Ground-state bootstrap of a Kerr oscillator and one linear mode with one- and two-photon driving

Bosonic modes a and b have, with no cut-off on the number of quanta,
  H = a†²a² − 3a†a + 0.5(a†² + a²) + 4b†b + 2(b† + b) + (a†b† + ab) − 0.25(a†²b + b†a²).
Bound its lowest eigenvalue E₀ on both sides.

Bounds, including derived ones, are rounded outwards (lower ones down, upper ones up). Widths and growth factors come from the printed numbers, and keep two significant digits.

Means are taken in a ground state, averaged over complex conjugation, so they are real. The equations of motion are
  [a, H] = 2a†a² − 0.5a†b + a† − 3a + b†
  [b, H] = −0.25a² + a† + 4b + 2
Stationarity, ⟨[O, H]⟩ = 0, gives
  O = a: 2⟨a†a²⟩ − 0.5⟨b†a⟩ − 2⟨a⟩ + ⟨b⟩ = 0
  O = b: −0.25⟨a²⟩ + ⟨a⟩ + 4⟨b⟩ + 2 = 0
  O = a²: 4⟨a†a³⟩ − ⟨a†ab⟩ − 4⟨a²⟩ + 2⟨a†a⟩ + 2⟨b†a⟩ − 0.5⟨b⟩ + 1 = 0
  O = a†b: −2⟨a†b†a²⟩ − 0.25⟨a†a²⟩ + 0.5⟨b†ab⟩ + ⟨a²⟩ − ⟨ab⟩ + 7⟨b†a⟩ − ⟨b²⟩ + 2⟨a⟩ = 0
  O = ab: 2⟨a†a²b⟩ − 0.25⟨a³⟩ − 0.5⟨b†²a⟩ + ⟨a†a⟩ + ⟨ab⟩ + ⟨b†a⟩ + ⟨b†b⟩ + 2⟨a⟩ + 1 = 0
No operator lowers the ground energy, so ⟨O†[H, O]⟩ ≥ 0:
  O = a: −2⟨a†²a²⟩ + 0.5⟨b†a²⟩ − ⟨a²⟩ + 3⟨a†a⟩ − ⟨ab⟩ ≥ 0
  O = a†: 2⟨a†²a²⟩ − 0.5⟨b†a²⟩ + ⟨a²⟩ + ⟨a†a⟩ + ⟨ab⟩ − 3 ≥ 0
  O = b: 0.25⟨b†a²⟩ − ⟨ab⟩ − 4⟨b†b⟩ − 2⟨b⟩ ≥ 0
  O = b†: −0.25⟨b†a²⟩ + ⟨ab⟩ + 4⟨b†b⟩ + 2⟨b⟩ + 4 ≥ 0
  O = a†a: ⟨b†a²⟩ − 2⟨a²⟩ − ⟨ab⟩ ≥ 0
  O = a†b: 2⟨a†²b†a²b⟩ + 0.25⟨a†b†a³⟩ − 0.5⟨b†²a²b⟩ − ⟨a†a²b⟩ + ⟨b†a²b⟩ − 3⟨a†b†ab⟩ + ⟨b†ab²⟩ + 0.25⟨b†a²⟩ − 2⟨a†ab⟩ − 2⟨ab⟩ − 7⟨b†b⟩ − 2⟨b⟩ ≥ 0

For a short certificate, H equals −8.7 + v†Gv, where the positive pivots of G's Gaussian elimination show that it is a sum of squares:
  v = (a², b, a†a, b†, a, a†, 1), G = [0.3132, −0.25, 0, 0, −0.1239, 0, 0.5184; −0.25, 3.97604, −0.1026, 0, −0.0051, 0.9782, 2.286; 0, −0.1026, 0.6868, 0.1026, 0.1223, 0.0016, −2.013; 0, 0, 0.1026, 0.02396, 0.0218, 0.0051, −0.286; −0.1239, −0.0051, 0.1223, 0.0218, 0.0806, −0.0184, −0.6189; 0, 0.9782, 0.0016, 0.0051, −0.0184, 0.2586, 0.6173; 0.5184, 2.286, −2.013, −0.286, −0.6189, 0.6173, 8.41744], pivots ≈ 0.31, 3.8, 0.68, 0.0086, 0.0061, 0.0023, 0.12
So E₀ ≥ −8.7.

By themselves, squares O†O with O above weight 2 add nothing, since their leading terms can't cancel. They count in the rows that impose both ⟨O†O⟩ ≥ 0 and ⟨O†[H, O]⟩ ≥ 0. The weights are 1 for a and 2 for b. The table has the least and greatest ⟨H⟩ that the constraints allow, for all O up to a weight, from exactly checked semidefinite duals. The width between them is relative to 0.815, the best upper bound's gain over the best coherent state, whose energy is about −6.470.

constraints | free moments | lower | upper | width | seconds
squares only | 16 | −7.737 | none | — | 0.01
both, weight 2 | 15 | −7.737 | −3.499 | 5.2 | 0.04
both, weight 3 | 38 | −7.361 | −6.305 | 1.3 | 0.2
both, weight 4 | 66 | −7.28597 | −7.175 | 0.14 | 0.8
both, weight 5 | 115 | −7.2851817 | −7.2797 | 0.0067 | 6
both, weight 6 | 169 | −7.285180487 | −7.285180421 | 8.1×10⁻⁸ | 43

A trial state with 30 oscillator states a mode gives E₀ ≤ −7.285180486. With constraints left out at weight 5, each bound's distance from the opposite end of the best interval, [−7.285180487, −7.285180486], grows by the factor in brackets:

restriction | lower | upper
O above weight 2 only annihilates | −7.445 (×1.3×10⁵) | −5.655 (×300)
O above weight 2 has at most one creation operator | −7.28608 (×740) | −7.176 (×20)
no O above weight 2 mixes modes | −7.737 (×3.7×10⁵) | −3.659 (×660)
⟨O†[H, O]⟩ ≥ 0 only to weight 4, stationarity kept | −7.285219 (×32) | −7.206 (×14)
⟨O†O⟩ only to weight 4 | −7.285195 (×12) | −7.245 (×7.3)

With ⟨H⟩ at most the trial state's energy, the constraints bound other means, beside uncertified values.

mean of | certified at weight 5 | an optimum with squares only
a†a | [2.54304, 2.54306] | 2.63
b†b | [0.68989, 0.68990] | 0.78
a†²a² | [4.95678, 4.95683] | 5.08
a† + a | [0.84755, 0.84757] | 0.82
a†² + a² | [−3.36658, −3.36657] | −3.55
a†b + b†a | [0.53868, 0.53870] | 0.57
a†b† + ab | [−2.07610, −2.07608] | −2.50
a†b†ab | [1.91160, 1.91161] | not fixed

The best coherent state, rounded to a = 0.3 + 1.5i and b = −0.7 + 0.4i, gives E₀ ≤ −6.460. The ratio ⟨a†²a²⟩/⟨a†a⟩² is in [0.7664, 0.7665], so the number distribution is narrower than Poisson's. The covariance of a†a and b†b is positive, in [0.15714, 0.15720].